The Neumann gap of a polyomino of 15 squares

· · · A · ·
· · B C · ·
· D E F G H
I J K L M ·
N · · · O ·

With ∂ψ/∂n = 0 on the boundary of these 15 unit squares, the continuum −∇² has λ₁ = 0. Bound λ₂. Where is its eigenfunction steepest?

Bounds are rounded outwards (lower ones down, upper ones up). Widths come from the printed bounds.

Let m be the mean of ψ on a square. Over adjacent pairs, Σ(m − m′)² ≤ ∫|∇ψ|², and the variance within the squares is at most ∫|∇ψ|²/π². Adding the variances between and within them gives 1/λ₂ ≤ 1/a + 1/π², where a is the gap of the squares' graph Laplacian.

Dropping CF, JK, KL and LM leaves a tree. Join every pair of squares by its path. By Cauchy–Schwarz, 15/a is at most the largest total length of the paths through one link.

link | smaller side | sizes | each side's summed distances to it | total length
EF | FGHLMO | 6, 9 | 9, 17 | 6×9 + 9×9 + 6×17 = 237
DE | DIJN | 4, 11 | 6, 22 | 4×11 + 11×6 + 4×22 = 198
FG | GHMO | 4, 11 | 4, 27 | 4×11 + 11×4 + 4×27 = 196
DJ | IJN | 3, 12 | 3, 33 | 3×12 + 12×3 + 3×33 = 171
BE | ABC | 3, 12 | 3, 26 | 3×12 + 12×3 + 3×26 = 150
IJ | IN | 2, 13 | 1, 45 | 2×13 + 13×1 + 2×45 = 129
GM | MO | 2, 13 | 1, 39 | 2×13 + 13×1 + 2×39 = 117
BC | AC | 2, 13 | 1, 38 | 2×13 + 13×1 + 2×38 = 115
IN | N | 1, 14 | 0, 58 | 14 + 58 = 72
MO | O | 1, 14 | 0, 52 | 14 + 52 = 66
AC | A | 1, 14 | 0, 51 | 14 + 51 = 65
GH | H | 1, 14 | 0, 41 | 14 + 41 = 55
FL | L | 1, 14 | 0, 34 | 14 + 34 = 48
EK | K | 1, 14 | 0, 31 | 14 + 31 = 45

So a ≥ 5/79 and λ₂ ≥ 0.0628. The full Laplacian has the diagonal (1, 2, 3, 2, 4, 4, 3, 1, 2, 3, 3, 3, 3, 1, 1). With 0.219 taken off it, the pivots are 0.781, 1.78, 0.939, 1.78, 2.32, 1.62, 2.16, 0.319, 1.78, 1.37, 0.157, −28.7, 3.28, 0.091, 0.0034. Only L's is negative, so a > 0.219 and λ₂ ≥ 0.214. From above, try a bilinear ψ with these corner values:

  ·   ·   ·  −4  −4   ·   ·
  ·   ·  −1  −3  −4   ·   ·
  ·   8   3  −2  −6 −12 −14
 20  13   6  −1  −8 −12 −14
 21  18   7  −1 −10 −12   ·
 22  23   ·   · −13 −12   ·

Summed from A to O, ∫|∇ψ|² = (4 + 120 + 48 + 316 + 244 + 192 + 160 + 24 + 220 + 556 + 340 + 394 + 64 + 76 + 24)/6 = 1391/3, ∫ψ² = (508 + 78 + 528 + 2182 + 202 + 744 + 3328 + 6096 + 11770 + 4630 + 442 + 1096 + 4000 + 15910 + 4980)/36 = 28247/18 and ∫ψ = −1/2. Without its mean, ψ gives λ₂ ≤ 0.296. On triangles of diameter h, Crouzeix–Raviart elements with Liu's correction, and conforming linear ones, give these lower and upper bounds:

h | edges | lower | upper | width/upper | time
1 | 102 | 0.240 | 0.297 | 19% | 8 ms
1/2 | 384 | 0.255 | 0.277 | 7.9% | 20 ms
1/4 | 1488 | 0.2611 | 0.2695 | 3.1% | 30 ms
1/8 | 5856 | 0.2635 | 0.2668 | 1.2% | 0.2 s (also bounding λ₃ to λ₆)

As the last mesh also gives λ₃ ≥ 0.469, the level is simple. An accurate trial state spends these percentages of its kinetic energy in each square, uncertified:

 ·  ·  · <1  ·  ·
 ·  ·  3  2  ·  ·
 · 10 10  6  4  1
10 21 14 11  3  ·
 4  ·  ·  ·  1  ·

J, K and L take 46% of it, on 20% of the area.